A quantum dot of ten unit cubes in two layers

Layer 1:
A · ·
B C ·
D E ·

Layer 2:
F · ·
G H I
J · ·

Layers are stacked along z, with x to the right and y up the page. Bound the lowest eigenvalue λ of the continuum −∇² in the union of A to J, with ψ = 0 on its surface. How is the kinetic energy shared between the directions?

Bounds, including the ranges in percent, are rounded outwards (lower ones down, upper ones up). Gaps and those ranges come from the printed bounds.

Enlarging the dot lowers λ, so the enclosing 3×3×2 box gives λ ≥ π²(1/9 + 1/9 + 1/4) ≥ 4.660. The ball of the same volume 10, with a radius just under 1.3366, lies lower too (Faber–Krahn), so λ ≥ π²/1.3366² ≥ 5.524. Along a wall-to-wall chord of length ℓ, the kinetic energy is at least π²/ℓ² per unit probability. Summed over the axis-parallel chords through a point, 1/ℓ² is 1/9 + 1/9 + 1/4 = 17/36 in G; 1/9 + 1/4 + 1/4 = 11/18 in B and D; 1/4 + 1/4 + 1/4 = 3/4 in C; 1/9 + 1/4 + 1 = 49/36 in A, F, H and J; 1/4 + 1/4 + 1 = 3/2 in E; 1/9 + 1 + 1 = 19/9 in I. So λ ≥ 17π²/36 ≥ 4.660.

A plane section, which costs at least its own lowest level (certified separately), can replace two of the chords. Each cube then pays for its section and for the chord normal to it.

normal | sections and their lower bounds | a cheapest cube | λ ≥
x | ABDFGJ 3.56; CEH 9.58; I 19.73 | G: 3.56 + π²/9 | 4.65
y | BCGHI 4.69; DEJ 9.58; AF 12.33 | B: 4.69 + π²/9 | 5.78
z | ABCDE 4.69; FGHIJ 8.00 | A: 4.69 + π²/4 | 7.15

The inscribed 1×3×2 box ABDFGJ gives λ ≤ 49π²/36 ≤ 13.44. A better trial state mixes the normalized ground states of three boxes, each extended by zero: u₁ on ABDFGJ (1×3×2, level 13.44), u₂ on BCDE (2×2×1, level 14.81) and u₃ on BCGH (2×1×2, level 14.81). Where they overlap, (∫uᵢuⱼ, ∫∇uᵢ·∇uⱼ) is (0.291, 1.77) for u₁u₂; (0.429, 2.60) for u₁u₃; (0.360, 2.67) for u₂u₃. These are rounded to the safe side, and ψ = 5u₁ + 3u₂ + 4u₃ has ∫ψ² ≥ 84.53 and ∫|∇ψ|² ≤ 927.43, so λ ≤ 10.98.

Hersch's method gives each shared face its own number p, and adds p∫ψ² over that face to the energy on one side and −p∫ψ² on the other, which changes nothing in total. Each cube then separates into intervals with these Robin coefficients at their ends (∞ at walls), and λ is at least the lowest cube's level. The table gives each interval's two coefficients and its ground state, with rounded constants and coordinates measured within the cube, and adds up the exact levels, each rounded down.

cube | x ends: ground state | y | z | level ≥
A | (∞, ∞): sin(πx) | (−2, ∞): sinh(1.92(1−y)) | (∞, 0.1): sin(1.63z) | 9.86 − 3.67 + 2.66 = 8.85
B | (∞, 0.8): sin(1.96x) | (0.7, 2): cos(1.41y − 0.46) | (∞, 0.3): sin(1.74z) | 3.83 + 2.00 + 3.03 = 8.86
C | (−0.8, ∞): sin(0.759(1−x)) | (1.4, ∞): sin(2.15(1−y)) | (∞, 0.7): sin(1.92z) | 0.57 + 4.61 + 3.68 = 8.86
D | (∞, 0.9): sin(1.99x) | (∞, −0.7): sin(0.921y) | (∞, 1): sin(2.03z) | 3.97 + 0.84 + 4.11 = 8.92
E | (−0.9, ∞): sin(0.542(1−x)) | (∞, −1.4): sinh(1.14y) | (∞, ∞): sin(πz) | 0.29 − 1.31 + 9.86 = 8.84
F | (∞, ∞): sin(πx) | (−1.9, ∞): sinh(1.80(1−y)) | (−0.1, ∞): sin(1.50(1−z)) | 9.86 − 3.24 + 2.26 = 8.88
G | (∞, 1.4): sin(2.15x) | (1.3, 1.9): cos(1.57y − 0.69) | (−0.3, ∞): sin(1.35(1−z)) | 4.61 + 2.46 + 1.82 = 8.89
H | (−1.4, 3.3): sinh(1.32(1−x) + 0.42) | (∞, ∞): sin(πy) | (−0.7, ∞): sin(0.921(1−z)) | −1.74 + 9.86 + 0.84 = 8.96
I | (−3.3, ∞): sinh(3.29(1−x)) | (∞, ∞): sin(πy) | (∞, ∞): sin(πz) | −10.83 + 9.86 + 9.86 = 8.89
J | (∞, ∞): sin(πx) | (∞, −1.3): sinh(0.978y) | (−1, ∞): (1−z) | 9.86 − 0.96 = 8.90

Hence λ ≥ 8.84, set by E, which beats the planes' 7.15. Subdividing tightens this. Each row below uses the optimal p on its grid for the lower bound, and Rayleigh–Ritz with piecewise triquadratic functions for the upper one. Graded parts grow as 1:3:5 from both ends.

parts per side | numbers p | functions | lower | upper | gap/upper | time
1 | 13 | 27 | 8.90 | 10.02 | 11% | 7 ms
2 equal | 172 | 399 | 9.08 | 9.80 | 7.3% | 30 ms
4 equal | 1648 | 4095 | 9.36 | 9.72 | 3.7% | 0.3 s
4 graded | 1648 | 4095 | 9.46 | 9.70 | 2.5% | 0.3 s
6 graded | 5868 | 14927 | 9.55 | 9.68 | 1.3% | 2.4 s

Let T be the ground state's kinetic energy along one axis. Multiplying that term by t is the same as dividing lengths along the axis by √t, and the new level is at most 9.68 + (t − 1)T.

axis | t | lower | upper | hence
x | 0.64 | 7.90 | 8.07 | T ≤ 4.95
x | 1.44 | 10.96 | 11.24 | T ≥ 2.90
y | 0.64 | 8.35 | 8.56 | T ≤ 3.70
y | 1.44 | 10.46 | 10.72 | T ≥ 1.77
z | 0.64 | 8.26 | 8.48 | T ≤ 3.95
z | 1.44 | 10.73 | 10.98 | T ≥ 2.38

With 9.55 ≤ λ ≤ 9.68, T is 29% to 52% of λ along x (the best trial state has 40.6%), 18% to 39% of λ along y (the best trial state has 27.5%) and 24% to 42% of λ along z (the best trial state has 31.9%).